Order of two Bloch levels at Z in an orthorhombic lattice with space group Pbcm

A particle in the infinite continuum has H = −∇² + V, with

V = −C₁ + C₂ − C₃
C₁ = cos x
C₂ = sin x sin y
C₃ = sin x cos y sin z

The coordinates are the phases bᵢ·r of the cell's reciprocal basis, so ∇² = ∂x² + 1.5∂y² + 0.5∂z², with energies in units of ħ²b₁²/2m. Reciprocal vectors G = (h, j, l) have integer entries, and |G|² = h² + 1.5j² + 0.5l².

At Bloch vector k = (0, 0, 1/2), sector A is even under (x, y, z) → (−x, y + π, −z + π) and (−x, y + π, z). Sector B is even under (−x, y + π, −z + π), and odd under (−x, y + π, z). Bound their lowest levels, E_A and E_B, and Δ = E_B − E_A.

Bounds are rounded outwards (lower ones down, upper ones up). Percentages, and bounds on Δ for this V, come from the printed numbers.

Term by term V ≥ −(1×1 + 1×1 + 1×1) = −3, and subdividing the cell proves V ≥ v = −1.74.

Sector A has symmetrized waves of kinetic energy 0.125, 1.125, 1.125, …, of which eleven are needed.

function | kinetic energy t | mean square
f₁ = cos(z/2) + sin(z/2) | 0.125 | 1
f₂ = cos x cos(z/2) + cos x sin(z/2) | 1.125 | 1/2
f₃ = sin x sin(y + z/2) + sin x cos(y − z/2) | 2.625 | 1/2
f₄ = sin x cos(y + z/2) − sin x sin(y − z/2) | 2.625 | 1/2
f₅ = sin x sin(y + 3z/2) − sin x cos(y − 3z/2) | 3.625 | 1/2
f₆ = sin x cos(y + 3z/2) + sin x sin(y − 3z/2) | 3.625 | 1/2
f₇ = cos 2x cos(z/2) + cos 2x sin(z/2) | 4.125 | 1/2
f₈ = sin 2x sin(y + z/2) + sin 2x cos(y − z/2) | 5.625 | 1/2
f₉ = sin 2x cos(y + z/2) − sin 2x sin(y − z/2) | 5.625 | 1/2
f₁₀ = sin 2x sin(y + 3z/2) − sin 2x cos(y − 3z/2) | 6.625 | 1/2
f₁₁ = sin 2x cos(y + 3z/2) + sin 2x sin(y − 3z/2) | 6.625 | 1/2

C₁f₁ = f₂
C₂f₁ = (1/2) f₃ − (1/2) f₄
C₃f₁ = (1/4) f₃ + (1/4) f₄ + (1/4) f₅ − (1/4) f₆
Vf₁ = −f₂ + 0.25 f₃ − 0.75 f₄ − 0.25 f₅ + 0.25 f₆
C₁f₂ = (1/2) f₁ + (1/2) f₇
C₂f₂ = (1/4) f₈ − (1/4) f₉
C₃f₂ = (1/8) f₈ + (1/8) f₉ + (1/8) f₁₀ − (1/8) f₁₁
Vf₂ = −0.5 f₁ − 0.5 f₇ + 0.125 f₈ − 0.375 f₉ − 0.125 f₁₀ + 0.125 f₁₁

So f₁ has energy θ = 0.125, and squared couplings (after normalization) w₂ = 1²/2 = 0.5, w₃ = 0.25²/2 = 0.03125, w₄ = 0.75²/2 = 0.28125, w₅ = 0.25²/2 = 0.03125 and w₆ = 0.25²/2 = 0.03125. Orthogonal to f₁ and f₂, H ≥ t + v ≥ 1.125 − 1.74 = −0.615. So E = −0.62 is a lower bound if the Schur complement of H − E on f₁ and f₂ is nonnegative. Each other function lowers that by at most the product of its couplings over t + v − E, which leaves [[a, b], [b, c]], with
a = 0.745 − 0.3125/1.505 − 0.0625/2.505 ≥ 0.512
c = 0.8725 − 0.125/3.005 − 0.078125/4.505 − 0.015625/5.505 ≥ 0.81
b = −0.5
As a > 0 and ac ≥ b², E_A ≥ −0.62. From above, f₁ + u f₂ has energy (0.125 − u + 0.5625 u²)/(1 + 0.5 u²), and u = 0.73 gives E_A ≤ −0.24.

Sector B starts at t = 1.125, 1.625, 1.625, …, of which 15 are needed.

function | t | mean square
g₁ = sin x cos(z/2) − sin x sin(z/2) | 1.125 | 1/2
g₂ = cos(y + z/2) + sin(y − z/2) | 1.625 | 1
g₃ = sin(y + z/2) − cos(y − z/2) | 1.625 | 1
g₄ = sin x cos(3z/2) + sin x sin(3z/2) | 2.125 | 1/2
g₅ = cos x cos(y + z/2) + cos x sin(y − z/2) | 2.625 | 1/2
g₆ = cos(y + 3z/2) − sin(y − 3z/2) | 2.625 | 1
g₇ = sin(y + 3z/2) + cos(y − 3z/2) | 2.625 | 1
g₈ = sin 2x cos(z/2) − sin 2x sin(z/2) | 4.125 | 1/2
g₉ = cos 2x cos(y + z/2) + cos 2x sin(y − z/2) | 5.625 | 1/2
g₁₀ = cos 2x sin(y + z/2) − cos 2x cos(y − z/2) | 5.625 | 1/2
g₁₁ = cos 2x cos(y + 3z/2) − cos 2x sin(y − 3z/2) | 6.625 | 1/2
g₁₂ = cos 2x sin(y + 3z/2) + cos 2x cos(y − 3z/2) | 6.625 | 1/2
g₁₃ = sin x sin(2y + z/2) − sin x cos(2y − z/2) | 7.125 | 1/2
g₁₄ = sin x cos(2y + z/2) + sin x sin(2y − z/2) | 7.125 | 1/2
g₁₅ = sin x sin(2y + 3z/2) + sin x cos(2y − 3z/2) | 8.125 | 1/2

C₁g₁ = (1/2) g₈
C₂g₁ = (1/4) g₂ + (1/4) g₃ − (1/4) g₉ − (1/4) g₁₀
C₃g₁ = −(1/8) g₂ + (1/8) g₃ + (1/8) g₆ + (1/8) g₇ + (1/8) g₉ − (1/8) g₁₀ − (1/8) g₁₁ − (1/8) g₁₂
Vg₁ = 0.375 g₂ + 0.125 g₃ − 0.125 g₆ − 0.125 g₇ − 0.5 g₈ − 0.375 g₉ − 0.125 g₁₀ + 0.125 g₁₁ + 0.125 g₁₂
C₁g₂ = g₅
C₂g₂ = (1/2) g₁ + (1/2) g₁₃
C₃g₂ = −(1/4) g₁ + (1/4) g₄ − (1/4) g₁₄ + (1/4) g₁₅
Vg₂ = 0.75 g₁ − 0.25 g₄ − g₅ + 0.5 g₁₃ + 0.25 g₁₄ − 0.25 g₁₅

Here θ = 1.125, and w₂ = 0.375²×2 = 0.28125, w₃ = 0.125²×2 = 0.03125, w₆ = 0.125²×2 = 0.03125, w₇ = 0.125²×2 = 0.03125, w₈ = 0.5² = 0.25, w₉ = 0.375² = 0.140625, w₁₀ = 0.125² = 0.015625, w₁₁ = 0.125² = 0.015625 and w₁₂ = 0.125² = 0.015625. Keeping g₁ and g₂, with E = −0.16 below 1.625 − 1.74:
a = 1.285 − 0.03125/0.045 − 0.0625/1.045 − 0.25/2.545 − 0.15625/4.045 − 0.03125/5.045 ≥ 0.387
c = 3.57 − 0.0625/0.545 − 1/1.045 − 0.3125/5.545 − 0.0625/6.545 ≥ 2.432
b = 0.75
As a > 0 and ac ≥ b², E_B ≥ −0.16. From above, g₁ + u g₂ has energy (1.125 + 1.5 u + 3.25 u²)/(1 + 2 u²), and u = −0.45 gives E_B ≤ 0.79.

So far 0.08 ≤ Δ ≤ 1.41, which already puts A lower. Now let P project on a sector's n functions of least kinetic energy, listed above or not. Ritz's upper bound ignores the rest. Schur's lower bound keeps the couplings to them, but lowers V to −1.74 among them. Aronszajn's lowers W = V + 1.74 ≥ 0 to WP(PWP)⁻¹PW, and also bounds the second level, which Temple's inequality needs.

sector | n | Ritz (upper) | Schur | Aronszajn | Temple | (upper − best lower)/splitting | time
A | 1 | 0.13 | −1.10 | −0.86 | no bound | 108% | 3 ms
A | 3 | −0.24 | −0.48 | −0.44 | −1.27 | 22% | 3 ms
A | 7 | −0.325 | −0.375 | −0.371 | −0.495 | 5.0% | 6 ms
A | 16 | −0.3538 | −0.3578 | −0.3576 | −0.3762 | 0.41% | 18 ms
A | 36 | −0.35646 | −0.35697 | −0.35696 | −0.36113 | 0.054% | 9 ms
A | 82 | −0.35688088 | −0.35688187 | −0.35688185 | −0.35689843 | 0.00011% | 43 ms
B | 1 | 1.13 | −0.36 | −0.18 | no bound | 142% | 4 ms
B | 3 | 0.77 | 0.21 | 0.34 | no bound | 47% | 4 ms
B | 8 | 0.66 | 0.49 | 0.52 | −0.09 | 15% | 4 ms
B | 19 | 0.579 | 0.558 | 0.559 | 0.404 | 2.2% | 5 ms
B | 42 | 0.56344 | 0.56303 | 0.56305 | 0.55703 | 0.042% | 9 ms
B | 97 | 0.5631004 | 0.5630936 | 0.5630937 | 0.5629084 | 0.00073% | 23 ms

Hence 0.91997458 ≤ Δ ≤ 0.91998225, and A is lower. Among all the levels at this k (uncertified), E_A is shared by bands 1 and 2 and E_B is shared by bands 3 and 4.

First-order perturbation theory gives Δ = 1. Second order gives 0.125 − 0.5/1 − 0.3125/2.5 − 0.0625/3.5 ≈ −0.51786 for A, which is provably too low, by about 17% of |Δ|. For B it gives 1.125 − 0.3125/0.5 − 0.0625/1.5 − 0.25/3 − 0.15625/4.5 − 0.03125/5.5 ≈ 0.33460, which is provably too low, by about 25% of |Δ|.

With λV in place of V, the two unrounded second-order sums predict Δ ≈ 1 − 0.14755 λ².

λ | predicted | certified Δ
−1 | 0.852 | [0.919, 0.920]
0.25 | 0.991 | [0.991, 0.992]
0.5 | 0.963 | [0.971, 0.972]
1 | 0.852 | [0.919, 0.920]
2 | 0.410 | [0.798, 0.799]
4 | −1.36 | [0.563, 0.564]